How low can the lattice energy of rigid-ion AgYO₂ be, over all crystal structures?

Ions are modelled as classical hard spheres with central point charges: Ag⁺ of radius 1.15 Å, Y³⁺ of radius 0.9 Å and O²⁻ of radius 1.4 Å. Two ions that don't overlap have the energy Z_i Z_j/r, with r in Å, so the unit is e²/(4πε₀ Å), about 14.4 eV. The radii only define a model, which needn't reproduce a real compound. Bound E₀, the infimum of the Ewald energy per formula unit over all periodic arrangements with the composition AgYO₂, at any density and with any cell.

Bounds are rounded outwards (lower ones down, upper ones up), and the separate crystals' energies up. Gaps come from the printed bounds, as does the final percentage saved, which is rounded up.

Onsager spreads each charge over its ion's surface. By Newton's theorem no pair energy changes, and the total with the self-energies Z²/(2R) is a nonnegative field energy. So E₀ ≥ −(1/1.15 + 9/0.9 + 8/1.4)/2 ≈ −(0.8696 + 10 + 5.7143)/2 ≥ −8.30. Shells of like sign may overlap, since that only lowers their repulsion. So the cations' shells can grow by δ if the anions' shrink by δ. The best δ solves 1/(1.15 + δ)² + 9/(0.9 + δ)² = 8/(1.4 − δ)², and δ = 0.3 gives E₀ ≥ −(1/1.45 + 9/1.2 + 8/1.1)/2 ≈ −(0.6897 + 7.5 + 7.2727)/2 ≥ −7.74.

The contact distances are Ag–Ag 2.3, Ag–Y 2.05, Ag–O 2.55, Y–Y 1.8, Y–O 2.3, O–O 2.8, and the radius ratios are 0.82 and 0.64. Each structure type (or its antitype) below has its free parameters tuned within a range and is shrunk until ions touch. Only the nearest shells are listed.
type | O around Ag | O around Y | touching, to 0.5% | volume (Å³) | E, at most
α-NaFeO₂ (c/a = 4.55) | 6 at 2.56, 2 at 3.75 | 6 at 2.30, 6 at 4.19 | Ag–O, Y–O | 56.7 | −6.495
γ-LiFeO₂ (c/a = 1.91) | 6 at 2.55, 8 at 4.27 | 2 at 2.30, 4 at 2.55 | Ag–O, Y–O | 63.0 | −6.150
chalcopyrite (c/a = 2.1) | 4 at 2.56, 4 at 4.38 | 4 at 2.30, 4 at 4.52 | Ag–O, Y–O | 87.2 | −6.065
The first is R-3m (hexagonal axes) with a = 3.507 and c/a = 4.552, Ag at (0, 0, 0), Y at (0, 0, 1/2), O at (0, 0, 0.235). Separate crystals, (1/2) Ag₂O (fluorite type, −1.975 each) + (1/2) Y₂O₃ (corundum type, −10.881 each), give −6.428.
The α-NaFeO₂ type lies 1.245 above the better smearing bound. No shells overlap in it, so all of that is field energy.

More generally, replace each pair energy by a smooth h_ij(r) that is no larger beyond contact. If the matrix of Fourier transforms ĥ_ij(k) is positive semidefinite, the sum of h over all pairs and self-pairs is a sum of squares over k, so E₀ ≥ −[h_AgAg(0) + h_YY(0) + 2h_OO(0)]/2. A semidefinite program takes h_ij as a Gaussian-smoothed pair energy plus a polynomial in r² times a Gaussian, and interval arithmetic verifies it. Its dual is the relaxed optimum, a set of neighbour shells (uncertified, and counted only above 0.02 neighbours) that no crystal need have. Gaps are relative to the best lattice energy found.
method | O touching Ag | O touching Y | h_AgAg(0), h_YY(0), h_OO(0) | lower bound | gap | seconds (per Gaussian width)
ionic radii | – | – | 0.870, 10.000, 2.857 | −8.30 | 28% | –
shifted radii | – | – | 0.690, 7.500, 3.636 | −7.74 | 19% | –
degree 3 | 3 | 11.5 | 0.642, 6.898, 3.260 | −7.030 | 8.2% | 1.4
degree 7 | 2.83 | 10.1 | 0.621, 6.722, 3.238 | −6.910 | 6.4% | 1.5
degree 15 | 2.86 | 10 | 0.619, 6.703, 3.238 | −6.899 | 6.2% | 2.9
degree 23 | 2.86 | 10 | 0.6192, 6.7032, 3.2371 | −6.899 | 6.2% | 5.7
So −6.899 ≤ E₀ ≤ −6.495.

nearest shells | relaxed optimum | α-NaFeO₂ type
Ag around Ag | 8.5 at 8.25, 61.4 at 9.89 | 6 at 3.51, 6 at 5.69
Y around Ag | 3.01 at 3.41, 2.83 at 4.78 | 6 at 3.34, 6 at 4.85
O around Ag | 2.86 at 2.55, 7.98 at 4.73 | 6 at 2.56, 2 at 3.75
Y around Y | 9.89 at 3.11, 10.6 at 4.48 | 6 at 3.51, 6 at 5.69
O around Y | 10 at 2.30, 28.9 at 4.42 | 6 at 2.30, 6 at 4.19
O around O | 9.8 at 2.87, 15.7 at 4.30 | 3 at 2.98, 6 at 3.51
Without the hard cores between like charges, the gap grows by less than a hundredth of itself.

So forming AgYO₂ from the separate crystals above can save at most 7.4% of their lattice energy.